4 particles with the Coulomb repulsion 1/r in a periodic 2D cell

4 identical classical particles lie in a periodic cell of area 4, which is a 1 : 3 rectangle. They and their images interact by v(r) = 1/r, in a uniform neutralizing background. Enclose e₀, the least value of the energy per particle e.

Bounds, including those on the frustration, are rounded outwards (lower ones down, upper ones up). Gaps come from the printed bounds.

The edges are 1.155, 3.464, and the wave exp(2πik·x) with indices (n₁ n₂) has k² = q/12, where q = 9n₁² + n₂². Take Ewald's split v = s + w with s = erfc(√π r)/r, and let a hat denote the Fourier transform. Then e = b + ½ Σ s(r) + ½ Σ m ŵ(k). The first sum is over a particle's partners and images, averaged over particles, and the second over k ≠ 0, with m = |Σ exp(2πik·x)|²/16. The constant is b = [−ŝ(0) − w(0)]/2 = −2. Both sums are nonnegative, and a particle's own images give 0.00329, so e₀ ≥ −1.9968.

A Bravais lattice fits if its reciprocal basis has integer indices with determinant ±4. The best found are:
basis | q | first three r (partners) | ½ Σ s | ½ Σ m ŵ | e, at most
(1 2) (1 −2) | 13, 13 | 1.041 (4), 1.155 (2), 1.732 (2) | 0.0207493332 | 0.0207493332 | −1.958501333
(1 1) (0 4) | 10, 16 | 0.913 (2), 1.155 (2), 1.225 (2) | 0.0293 | 0.0293 | −1.9414
(1 0) (0 4) | 9, 16 | 0.866 (2), 1.155 (2), 1.443 (4) | 0.0383 | 0.0383 | −1.9234
(0 2) (2 1) | 4, 37 | 0.577 (2), 1.155 (2), 1.732 (2) | 0.2594 | 0.2594 | −1.481
None of 304 numerical descents beats the first.

Following Delsarte and Yudin, move a function g(x) = Σ g_k cos(2πk·x)/4 from the first sum to the second. Both stay nonnegative if g lies below s summed over images and g_k ≥ −ŵ(k), and the bound rises by [g₀ − g(0)]/2. Linear programs find g, and Taylor bounds on boxes prove the inequality. Gaps are relative to the 0.0415 between b and the upper bound. Unused waves have g_k = 0, so their ½ Σ m ŵ is dropped, which is listed for the best trial on the same scale. The relaxed (dual) optimum can give an unused wave an impossible m ≤ −0.002, and the first with k² < 5.5 is named.
q up to | waves | lower bound | gap | dropped | violated | seconds
4 | 4 | −1.9793 | 50% | 50% | m(1 0) = −0.50 | 0.1
13 | 16 | −1.96182 | 8.0% | 7.9% | – | 0.03
25 | 28 | −1.95851095 | 0.023% | under 0.1% | – | 0.2 (second of two passes)
40 | 44 | −1.95850279 | 0.0035% | under 0.1% | – | 0.05
58 | 62 | −1.958501359 | 6.3×10⁻⁵% | under 0.1% | – | 0.06 (second of two passes)
So −1.958501359 ≤ e₀ ≤ −1.958501333. The smallest gaps also reflect the solver's tolerance, which tightens from row to row.

Some waves of the best certificate, with m averaged over those related by symmetry (uncertified; 0 means zero within the solvers' tolerance):
indices | number | q | k | ŵ | ŵ + g_k | m, relaxed | m, trial
(0 1) | 2 | 1 | 0.289 | 1.63 | 1.62 | 0 | 0
(0 2) | 2 | 4 | 0.577 | 0.256 | 0.210 | 0 | 0
(0 3) | 2 | 9 | 0.866 | 0.0346 | 0.00017 | 0 | 0
(1 0) | 2 | 9 | 0.866 | 0.0346 | 0.0166 | 0 | 0
(1 1) | 4 | 10 | 0.913 | 0.0242 | 8.9×10⁻⁵ | 0 | 0
(1 2) | 4 | 13 | 1.041 | 0.00872 | 0 | 1 | 1
(0 4) | 2 | 16 | 1.155 | 0.00329 | 0 | 1 | 1
(1 3) | 4 | 18 | 1.225 | 0.00175 | 5.0×10⁻⁵ | 0 | 0
(0 5) | 2 | 25 | 1.443 | 0.000206 | 0.00016 | 0 | 0

The infinite triangular crystal has e = −1.960515789. This cell provably frustrates it, by between 0.00201 and 0.00202 per particle.